Temple's bound for H₈⁷⁺ as a piece of the square lattice

Nuclei 1–8, each of charge 1, are fixed in the xy plane at (0,2), (1,2), (2,0), (2,1), (2,2), (2,3), (3,2) and (4,2), in units of 2.5. An electron in ℝ³, at distances r₁, …, r₈ from them, has H = −½Δ − 1/r₁ − … − 1/r₈ in atomic units. We enclose its ground energy E from a trial function's mean ⟨H⟩ and variance σ².

Bounds are rounded outwards (lower ones down, upper ones up), and gaps come from the printed numbers. Each basis's ⟨H⟩ and Eckart's numerator are rounded up, and ρ and Eckart's denominator down.

The point group C₂v makes the sites within {1,8} and {2,7} equivalent. The distances, which the sums use unrounded, are
site | to 1 | to 2 | to 3 | to 4 | to 5 | to 6 | to 7 | to 8 | others' charge/distance, summed | ⟨H⟩ in its 1s orbital
1 | 0 | 2.5 | 7.07 | 5.59 | 5 | 5.59 | 7.5 | 10 | 1.33 | −1.82
2 | 2.5 | 0 | 5.59 | 3.54 | 2.5 | 3.54 | 5 | 7.5 | 1.88 | −2.36
3 | 7.07 | 5.59 | 0 | 2.5 | 5 | 7.5 | 5.59 | 7.07 | 1.37 | −1.86
4 | 5.59 | 3.54 | 2.5 | 0 | 2.5 | 5 | 3.54 | 5.59 | 1.92 | −2.40
5 | 5 | 2.5 | 5 | 2.5 | 0 | 2.5 | 2.5 | 5 | 2.20 | −2.66
6 | 5.59 | 3.54 | 7.5 | 5 | 2.5 | 0 | 3.54 | 5.59 | 1.66 | −2.15

The ground state has no node, so the group leaves it unchanged, and all trial functions below are invariant too. If ρ is at most the next level of that symmetry, then ⟨(H−E)(H−ρ)⟩ ≥ 0, so E ≥ ⟨H⟩ − σ²/(ρ − ⟨H⟩) once ⟨H⟩ < ρ. Birman–Schwinger with N Sturmian shells on each of the 8 sites and a bounded tail certifies these floors under the first three such levels:
N | lowest | second | third | time
2 | −5.57 | −5.57 | −5.56 | 20 ms
4 | −3.19 | −3.02 | −2.99 | 30 ms
6 | −2.83 | −2.50 | −2.42 | 90 ms
8 | −2.76 | −2.39 | −2.27 | 0.2 s
11 | −2.738 | −2.359 | −2.209 | 1.8 s
So take ρ = −2.36.

As a first trial function u, add up
−e^(−0.12rᵢ²) + 3e^(−rᵢ²) for i = 2,7;
3e^(−r₄²);
4e^(−0.12r₅²) + 10e^(−r₅²);
−e^(−0.12r₆²) + 2e^(−r₆²).
With T = −½Δ and V = T − H, normalized u has ⟨T⟩ = 0.637, ⟨V⟩ = 3.268, ‖Tu‖² = 1.222, 2⟨Tu,Vu⟩ = 5.454 and ⟨V²⟩ = 11.767. So ⟨H⟩ is in [−2.631, −2.630] and σ² = ‖Hu‖² − ⟨H⟩² ≈ 1.222 − 5.454 + 11.767 − 6.921, from unrounded integrals, is at most 0.614, which gives E ≥ −2.631 − 0.614/0.27 ≥ −4.91.

Now give each site Gaussians with exponents 0.025×2.5ʲ, j = 0–31 for s, 1–10 for p, 1–6 for d and 2–4 for f, and keep their combinations of that symmetry; the interval integrals take 26 s. Temple uses the Ritz vector, and Lehmann's bound is Temple's maximized over the basis, which grows in j or in angular momentum, whichever gives the smaller σ². The split is the percentage of σ² within 0.12 of a site, from 0.12 to 1.2, and beyond 1.2 (uncertified).
basis | size | ⟨H⟩ | σ² ≤ | split | Temple | Lehmann | its gap/(−E)
s, j≤3 | 24 | −2.672 | 0.361 | 39/53/8 | −3.83 | −3.72 | 38%
s, j≤6 | 42 | −2.721 | 0.238 | 83/14/3 | −3.39 | −3.27 | 20%
s, j≤10 | 66 | −2.723 | 0.0597 | 75/14/11 | −2.89 | −2.88 | 5.8%
s, j≤15 | 96 | −2.7233 | 0.0198 | 25/41/34 | −2.778 | −2.771 | 1.7%
sp, j≤15 | 176 | −2.7282 | 0.00767 | 60/21/19 | −2.750 | −2.749 | 0.76%
sp, j≤20 | 206 | −2.72824 | 0.00355 | 14/44/42 | −2.7379 | −2.7374 | 0.34%
spd, j≤20 | 290 | −2.72904 | 0.000555 | 84/7/9 | −2.7306 | −2.7305 | 0.053%
spd, j≤25 | 320 | −2.729043 | 0.000145 | 38/29/33 | −2.72944 | −2.72939 | 0.013%
spdf, j≤25 | 368 | −2.729053 | 9.52×10⁻⁵ | 60/21/19 | −2.72932 | −2.72926 | 0.0076%
spdf, j≤31 | 404 | −2.7290536 | 5.09×10⁻⁵ | 24/40/36 | −2.729192 | −2.729137 | 0.0031%
In the last row Temple's bound is 5.09×10⁻⁵/0.369 ≈ 0.00014 under ⟨H⟩, and beats the Sturmian floor −2.738.

Raising the top exponent from 6.1 to 238 divides σ² by 4.0 and lifts Temple's bound by 0.50, while the unrounded ⟨H⟩ moves by 0.002. A missing cusp costs variance in proportion to (charge × ψ)² at the site. The best ψ has |ψ| = 0.011 at {1,8}, |ψ| = 0.16 at {2,7}, |ψ| = 0.014 at {3}, |ψ| = 0.19 at {4}, |ψ| = 0.54 at {5} and |ψ| = 0.10 at {6}, which, counting every site, predicts shares of <1%, 13%, <1%, 9%, 75% and 3%; within 0.12 of the sites, the row spd, j≤20 has <1%, 13%, <1%, 10%, 74% and 3% (rounded to total 100%).

Leaving out some of the 404 functions moves the two unrounded bounds as follows:
left out | ⟨H⟩ rises by | Lehmann falls by
j>10 | 6.8×10⁻⁶ | 0.11
exponents up to 0.0625 | 3.2×10⁻⁷ | 3.6×10⁻⁶
p | 0.00060 | 0.0080
d | 0.00068 | 0.0063
f | 9.7×10⁻⁶ | 0.00014
those on {1,8} | 3.7×10⁻⁵ | 0.00033
those on {2,7} | 0.0086 | 0.020
those on {3} | 3.1×10⁻⁵ | 0.00015
those on {4} | 0.0048 | 0.0034
those on {5} | 0.042 | 0.17
those on {6} | 0.0014 | 0.0032

The second level's floor from N = 4, −3.02, is under E itself and can't serve as ρ. With ρ = −2.5 from N = 6, Temple's last gap would be 0.00022 in place of 0.00014. Lehmann's method with two levels under ρ = −2.21 gives E ≥ −2.729113. Its floor for the second level of this symmetry, with the second Ritz value, puts that level in [−2.34535, −2.34520], which is [0.38370, 0.38392] above E. By Eckart's inequality, at most (⟨H⟩ − E)/(ρ − E) ≤ 6.0×10⁻⁵/0.369 ≤ 0.00017 of the last Ritz vector's squared norm lies outside the true state. Altogether −2.729113 ≤ E ≤ −2.7290536.